Rotational levels of ¹³³Cs⁹Be up to J = 60

For the ²Σ⁺ state of ¹³³Cs⁹Be, with electron spin ignored, let ρ = r/(3.842 Å) > 0 be the scaled bond length and z = 1 − 1/ρ. At rotational quantum number J, in cm⁻¹,

H_J = 0.1353(−d²/dρ² + J(J + 1)/ρ²) + V, V = 27220z² − 52700z³ − 14800z⁴ − 5700z⁵ + 500000z⁶.

The constant B = 0.1353 belongs to the reduced mass 8.4399 u. V was fitted to B3LYP/def2-TZVPP energies from 3.39 to 4.78 Å (rms error 0.4 cm⁻¹ about its unrounded minimum) and made to keep a single well outside that range; the rounded numbers define H_J.

Bound the lowest eigenvalue E(J) for J ≤ 60, and the rotational constant B₀ = 0.1353⟨1/ρ²⟩ of the J = 0 state. All claims are about this model, not about experiment.

Bounds, including the coefficients of linear ones, the range of B₀'s percentage change and any figure marked "at least", are rounded outwards (lower ones down, upper ones up). Gaps and percentages come from the printed numbers.

By Sturm's theorem V ≥ 13894z² for all z < 1. The right side is Kratzer's potential, 13894/ρ² − 27788/ρ + 13894. Its 1/ρ² term joins the centrifugal one, leaving a Coulomb problem at any J. With g = 13894/0.1353 = 102690.318 and n = ½ + √(g + (J + ½)²),

E(J) ≥ 13894·(1 − g/n²).

At J = 0, n = 320.953691 and E ≥ 43.2; at J = 60, n = 326.614348 and E ≥ 519.2. The curve 13700(z + 0.002)² − 1, also under V and with its own g = 101256.467, gives a lower bound β on the next level when n is raised by 1.

Trial functions ρ^p exp(−bρ) have rational moments. For J = 0 take p = 445.5 and b = 443, so that (891 − k)⟨zᵏ⁺¹⟩ = (5 − 2k)⟨zᵏ⟩ + k⟨zᵏ⁻¹⟩ and ⟨z⟩ = 0.00561, ⟨z²⟩ = 0.0011425, ⟨z³⟩ = 1.39×10⁻⁵, ⟨z⁴⟩ = 3.84×10⁻⁶, ⟨z⁵⟩ = 4.97×10⁻⁸ and ⟨z⁶⟩ = 2.14×10⁻⁸. The kinetic energy is 0.1353·443²/890 = 29.834 and ⟨V⟩ = 31.099 − 0.733 − 0.057 − 0.0003 + 0.011. The sum ε, rounded up below, is an upper bound, and with the variance σ² Temple's lower bound is ε − σ²/(β − ε).

J | Kratzer's bound | p | b | ε | σ² | β | Temple's bound
0 | 43.2 | 445.5 | 443 | 60.16 | 23.6 | 127.8 | 59.80
15 | 75.5 | 443 | 440 | 92.27 | 24.0 | 159.8 | 91.90
30 | 167.4 | 439.5 | 435 | 184.15 | 24.1 | 251.2 | 183.78
45 | 316.5 | 433.1 | 426 | 334.49 | 24.4 | 399.5 | 334.10
60 | 519.2 | 423.6 | 413 | 541.09 | 24.8 | 600.9 | 540.67

At J = 60 the gap between the bounds, relative to the rotational energy 480.9, is 4.6% with Kratzer's curve (200 ms) and 0.087% with Temple's (80 ms, given β). Mixing in the powers ρ^(p−2) to ρ^(p+2) gives [541.0085, 541.0102], or 0.00035% (4 ms, given β, p and b), and with ρ^(p−4) to ρ^(p+4) the gap is 1.5×10⁻⁶% (6 ms). Those nine functions give 60.088187 ≤ E(0) ≤ 60.088192, 92.198237 ≤ E(15) ≤ 92.198241, 184.072599 ≤ E(30) ≤ 184.072604, 334.411660 ≤ E(45) ≤ 334.411666 and 541.010016 ≤ E(60) ≤ 541.010023.

H_J is linear in λ = J(J + 1), so E is a minimum of linear functions and concave in λ. It lies above the chord from λ = 0 to 3660, and below the line given by the J = 0 trial function, whose ⟨1/ρ²⟩ is 886²/(891·890). For all 61 values of J at once,

60.088 + 0.131399λ ≤ E(J) ≤ 60.16 + 0.133937λ.

At J = 30 (λ = 930) this reads 182.28907 ≤ E ≤ 184.72141. The chord loses 1.8 there, against 17 for Kratzer's curve.

B₀ is the slope at λ = 0, so it lies between the slopes of the chords on either side. The operator is just as well defined for the unphysical λ = ±¼. Thirteen functions give E ≥ 60.054702059 at λ = −¼, E ≤ 60.088191205 at 0 and E ≥ 60.121680254 at ¼, so 0.13395619 ≤ B₀ ≤ 0.13395659. Zero-point motion thus changes the rotational constant of ¹³³Cs⁹Be by −0.9933% to −0.9929%. Dunham's first-order estimate, with ω = 2√(0.1353·27220) and a₁ = −52700/27220 − 2, is B + 3B²(1 + a₁)/ω = 0.1339715, too high by at least 1.4×10⁻⁵.

Concavity also makes the rigid rotor E(0) + B₀λ an upper bound. Its certified excess, beside the usual centrifugal estimate (0.1353²/27220)λ², is:

J | excess | estimate
15 | [0.03943, 0.03954] | 0.038737
30 | [0.59483, 0.59523] | 0.5817
45 | [2.96583, 2.96668] | 2.8817
60 | [9.3578, 9.3593] | 9.009

At J = 60 the estimate is too low by at least 0.34.

Gaps and ratios use the printed bounds unless stated. Intermediate decimals and uncertified values are each rounded from full precision.